Inner projections for two particles in a one-dimensional trap, with inverse-quartic repulsion

Two particles in ℝ have H = ½(p₁² + p₂² + r₁² + r₂²) + V in oscillator units, with V = 5/r⁴ at distance r. E is the second level with odd relative parity (as for polarized fermions) and an unexcited centre of mass.

Bounds are rounded outwards (lower ones down, upper ones up). Gaps come from the printed numbers.

Write the state as f(r) times the free r exp(−r²/4). On f, H = 2 + K + V, and means ⟨…⟩ have the weight r² exp(−r²/2). Here Krᵏ = k rᵏ − k(k + 1) rᵏ⁻², so Kr = −2/r + r, Kr² = −6 + 2r² and Kr³ = −12r + 3r³. Its levels are 0, 2, 4, 6, … ⟨Krᵏ⟩ = 0 and ⟨r⟩ = μ = 2√(2/π) ≈ 1.595769 give ⟨r⁻¹⟩ = (1/2)μ, ⟨r²⟩ = 3, ⟨r³⟩ = 4μ, ⟨r⁴⟩ = 15, ⟨r⁵⟩ = 24μ, ⟨r⁶⟩ = 105, ⟨r⁷⟩ = 192μ, ⟨r⁸⟩ = 945, ⟨r⁹⟩ = 1920μ and ⟨r¹⁰⟩ = 10395.

Schwarz's inequality gives V ≥ |g⟩⟨g|/⟨g²/V⟩ for any g. Choosing g = (K − ε)f makes this weaker repulsion solvable: it lifts as many of K's levels above ε as the quadratic form G = ⟨fg⟩ + ⟨g²/V⟩ has negative directions. Try f = 1 − (1/3)r², with Kf = 2 − (2/3)r² and 1/V = r⁴/5:
⟨f²⟩ = ⟨1 − (2/3)r² + (1/9)r⁴⟩ = 1 − 2 + 5/3 = 2/3
⟨r⁴f²⟩ = ⟨r⁴ − (2/3)r⁶ + (1/9)r⁸⟩ = 15 − 70 + 105 = 50.
So G = 10(ε − 2)² − (2/3)(ε − 2), negative from 2.000 to 2.067. Hence E − 2 ≥ 2.066.

At ε = 3.257, one of two levels must be lifted:
f = 1 − 0.952r − 3.201r² + 1.393r³
g = 1.904/r + 15.949 − 14.567336r + 4.023657r² − 0.358001r³
⟨fg⟩ ≈ −6.6332
⟨g²/V⟩ ≈ 6.6227.
G ≈ −0.0105 < 0, so E − 2 ≥ 3.257. Bazley's projection on 2, 3, 4, 8 and 16 of K's eigenfunctions gives 2.179, 2.569, 2.950, 3.265 and 3.2747.

Building f from the first n of 1, r, r², …, with Rayleigh–Ritz in r, r², r³, …, encloses E − 2. Gaps are relative to V's shift of this level, about 1.28.
n | lower | upper | gap | time
3 | 2.60 | 3.33 | 57% | 10 ms
4 | 3.257 | 3.319 | 4.8% | 10 ms
6 | 3.274 | 3.291 | 1.3% | 20 ms
8 | 3.2792 | 3.2820 | 0.22% | 30 ms
12 | 3.28042 | 3.28126 | 0.066% | 50 ms
16 | 3.280805 | 3.280873 | 0.0053% | 0.11 s
24 | 3.2808446 | 3.2808471 | 0.00020% | 0.23 s
So 5.2808446 ≤ E ≤ 5.2808471.